Moment hierarchy for the spin-1/2 XY model in a field on a partly bond-decorated square-kagome lattice, J = (1, 0.2), h = 0.6

Spins 1/2 with Pauli matrices X, Y, Z sit on the infinite square-kagome lattice with an extra site on each bond of one kind. Its 2D cell has ten sites (A1, A2, B1 to B4, C1 to C4), and B3(0,−1) is B3 shifted by (0,−1) cells. Each cell's 16 bonds form two symmetry classes:
class 1, J₁ = 1: A1–B1, A1–B2, A1–B3(0,−1), A1–B4(0,−1), A2–B1(−1,0), A2–B2, A2–B3(−1,0), A2–B4 (original bonds, making a connected net)
class 2, J₂ = 0.2: B1–C1, B1–C2, B2–C2, B2–C4, B3–C1, B3–C3, B4–C3, B4–C4 (making octagons)
H = Σ J (XᵢXⱼ + YᵢYⱼ) − h Σ Zᵢ counts each bond once, with h = 0.6. Bound the ground-state energy per site, e.

Bounds and proved ranges are rounded outwards (lower ends down, upper ends up). Gaps and percentages come from the printed numbers.

Let t₁, t₂ be the means of ⟨XX + YY⟩ over each class and m(A), m(B), m(C) those of ⟨Z⟩ over each letter's sites. Then e = 0.8 t₁ + 0.16 t₂ − 0.12 m(A) − 0.24 m(B) − 0.24 m(C). Averaged over spin rotations about z, a bond has ⟨XX⟩ = ⟨YY⟩ = t/2. Squares give a first bound. Products are symmetrized, so that anticommuting strings cancel, and a string outside H is bounded by ±1.
Call A1 site 0 and B1, B2, B3(0,−1), B4(0,−1) sites 1 to 4, with T₁ = X₀X₁+X₀X₂+X₀X₃+X₀X₄+Y₀Y₁+Y₀Y₂+Y₀Y₃+Y₀Y₄ and T₂ = Z₀. For V = 6.39 + T₁ − 0.91 T₂,
  0 ≤ V² = 40.8321 + 12.78 T₁ − 11.6298 T₂ + T₁² − 1.82 T₁T₂ + 0.8281 T₂².
On average T₁ = 4t₁, T₂ = m(A), T₁² ≤ 40, T₁T₂ = 0 and T₂² = 1, so 51.12 t₁ − 11.6298 m(A) ≥ −81.6602.
Call B1 site 0 and A1, A2(1,0), C1, C2 sites 1 to 4, with T₁ = X₀X₁+X₀X₂+Y₀Y₁+Y₀Y₂, T₂ = X₀X₃+X₀X₄+Y₀Y₃+Y₀Y₄ and T₃ = Z₀. For V = −2.38 − 0.57 T₁ − 0.08 T₂ + T₃,
  0 ≤ V² = 5.6644 + 2.7132 T₁ + 0.3808 T₂ − 4.76 T₃ + 0.3249 T₁² + 0.0912 T₁T₂ − 1.14 T₁T₃ + 0.0064 T₂² − 0.16 T₂T₃ + T₃².
On average T₁ = 2t₁, T₂ = 2t₂, T₃ = m(B), T₁² ≤ 12, T₁T₂ ≤ 8, T₁T₃ = 0, T₂² ≤ 12, T₂T₃ = 0 and T₃² = 1, so 5.4264 t₁ + 0.7616 t₂ − 4.76 m(B) ≥ −11.3696.
Call C1 site 0 and B1, B3 sites 1 to 2, with T₁ = X₀X₁+X₀X₂+Y₀Y₁+Y₀Y₂ and T₂ = Z₀. For V = −1.34 − 0.26 T₁ + T₂,
  0 ≤ V² = 1.7956 + 0.6968 T₁ − 2.68 T₂ + 0.0676 T₁² − 0.52 T₁T₂ + T₂².
On average T₁ = 2t₂, T₂ = m(C), T₁² ≤ 12, T₁T₂ = 0 and T₂² = 1, so 1.3936 t₂ − 2.68 m(C) ≥ −3.6068.
Multiplying by 0.0103, 0.05042 and 0.08726 and adding gives e ≥ −1.72909 + R, with the remainder R = −0.00014 t₁ − 0.000006 t₂ − 0.00022 m(A) − 0.0000008 m(B) − 0.00615 m(C) (rounded away from zero). Since t₁ ≤ 2, t₂ ≤ 2, m(A) ≤ 1, m(B) ≤ 1 and m(C) ≤ 1, R ≥ −0.00667. So e ≥ −1.7358.

Any state bounds e from above. These repeat a unit along the given cell vectors, perhaps with commuting or disjoint gates on top, so that interval arithmetic can evaluate them on the infinite lattice.
optimized unit | repeated by | e ≤
ten unentangled spins | (1,0) (0,1) | −1.1295
ten spins with 16 commuting gates exp(−iθSᶻSᶻ), one a bond, in local axes | (1,0) (0,1) | −1.2180
one 16-site and four 1-site clusters | (1,1) (1,−1) | −1.2020
one 16-site and four 1-site clusters joined by four 4-site gates | (1,1) (1,−1) | −1.2266

The matrix ⟨P†Q⟩ over any list of operators is positive semidefinite in every state. A ground state averaged over symmetries keeps its energy, so entries can be equated under translations and 8 point operations, and many vanish or coincide by spin symmetries and time reversal. Optimizing over the remaining entries, or moments, is a semidefinite program, whose dual certificate is verified in interval arithmetic. Lists are centred on A1, B1 and C1, with 1 included, and reach is the sum of an operator's sites' distances from the centre, in bonds. For example, with A1, B1, B2, B3(0,−1) as sites 0 to 3, the matrix's real part includes
P \ Q | X₀ | X₁ | X₂ | iZ₀Y₂ | iZ₀Y₃
X₀ | 1 | (1/2)t₁ | (1/2)t₁ | (1/2)t₁ | (1/2)t₁
X₁ | (1/2)t₁ | 1 | ⟨X₁X₂⟩ | 0 | 0
X₂ | (1/2)t₁ | ⟨X₁X₂⟩ | 1 | −⟨Z₀Z₂⟩ | 0
iZ₀Y₂ | (1/2)t₁ | 0 | −⟨Z₀Z₂⟩ | 1 | ⟨Y₂Y₃⟩
iZ₀Y₃ | (1/2)t₁ | 0 | 0 | ⟨Y₂Y₃⟩ | 1

rung | operators added (how many at each centre) | moments | e ≥ | relative gap to −1.2266 | uncertified t₁, t₂, m(A), m(B), m(C) | seconds
1 | X, Y, Z to reach 1 (15+15+9); H's own bond strings to reach 1 (8+8+4) | 31 | −1.4498 | 18% | −1.36, −0.79, 0.12, 0.12, 0.80 | <0.1
2 | X, Y, Z to reach 2 (45+33+24); H's own bond strings to reach 3 (32+24+16) | 201 | −1.4498 | 18% | −1.36, −0.79, 0.12, 0.12, 0.80 | 0.1
3 | other Pauli strings on bonds to reach 1 (28+28+14) | 290 | −1.3130 | 7.0% | −1.18, −0.56, 0.09, 0.25, 0.86 | 0.1
4 | products of spins two steps apart to reach 2 (144+108+54) | 869 | −1.2767 | 4.1% | −1.14, −0.56, 0.08, 0.25, 0.85 | 0.8
5 | three-spin products to reach 2 (162+162+27) | 1042 | −1.2744 | 3.9% | −1.14, −0.55, 0.08, 0.25, 0.86 | 2
6 | X, Y, Z to reach 3 (81+75+48); H's own bond strings to reach 5 (64+56+36); other Pauli strings on bonds to reach 3 (112+84+56) | 4014 | −1.2596 | 2.7% | −1.12, −0.53, 0.08, 0.25, 0.87 | 19
Three-spin products live on connected triples.

Starting from rung 5's −1.2744, each group of operators is either dropped or extended by one shell, and the extensions' gains were used to choose rung 6:
operators | e ≥ if dropped | next reach (how many) | moments | e ≥ if extended
X, Y, Z | −1.2753 | 3 (81+75+48) | 2123 | −1.2629
H's own bond strings | −1.2751 | 5 (64+56+36) | 2049 | −1.2687
other Pauli strings on bonds | −1.2750 | 3 (112+84+56) | 2171 | −1.2725
products of spins two steps apart | −1.2960 | not run | – | –
three-spin products | −1.2767 | 3 (486+378+189) | 2871 | −1.2701
Dropping products of spins two steps apart costs most, 0.0216 or 45% of that rung's gap. Of the extensions that were run, that of X, Y, Z gains most, 0.0115 or 24% of that rung's gap. Adding other Pauli strings on bonds gained 0.1368 at first, but only 0.0006 of that is lost by dropping them now.

Rung 6 raises the −1.7358 worked out above to −1.2596, with a separate certificate that isn't printed. So −1.2596 ≤ e ≤ −1.2266, which is 0.0971 to 0.1301 below the unentangled state's −1.1295. Diagonalizing 10 sites with periods (1,0) (0,1) gives an uncertified −1.2880, which the lower bound rules out for the infinite lattice. Minimizing and maximizing a mean under rung 5 and e ≤ −1.2266 bounds it too.
symmetry-averaged mean | rung 6, uncertified | best trial state | proved range
t₁ | −1.123 | −1.085 | −1.183 to −0.995
t₂ | −0.525 | −0.522 | −1.001 to 0.018
m(A) | 0.082 | 0.086 | not run
m(B) | 0.249 | 0.250 | not run
m(C) | 0.866 | 0.852 | ≥ 0.442
XX on A1–C2 (2 steps) | 0.248 | not run | −0.040 to 0.483
XX on A1–C1 (2 steps) | 0.235 | not run | −0.038 to 0.453
XX on A1–B3 (3 steps) | −0.427 | not run | −0.657 to −0.094
XX on A1–B1(−1,0) (3 steps) | −0.429 | not run | not run
XX on A1–C3 (4 steps) | 0.236 | not run | not run

At other values of h, rung 5 and a state with commuting gates, its repeating unit and angles chosen afresh for each row, give these bounds, beside some of the rung's uncertified means:
h | e ≥ | e ≤ | relative gap | m(A) | m(B) | m(C) | XX on A1–C2
0 | −1.1031 | −1.0538 | 4.7% | 0.00 | 0.00 | 0.00 | 0.47
0.2 | −1.1285 | −1.0768 | 4.8% | 0.03 | 0.07 | 0.52 | 0.41
0.4 | −1.1913 | −1.1361 | 4.9% | 0.05 | 0.15 | 0.74 | 0.33
0.8 | −1.3731 | −1.3149 | 4.4% | 0.11 | 0.34 | 0.92 | 0.20
1 | −1.4834 | −1.4232 | 4.2% | 0.13 | 0.42 | 0.95 | 0.17
1.4 | −1.7286 | −1.6680 | 3.6% | 0.21 | 0.54 | 0.97 | 0.12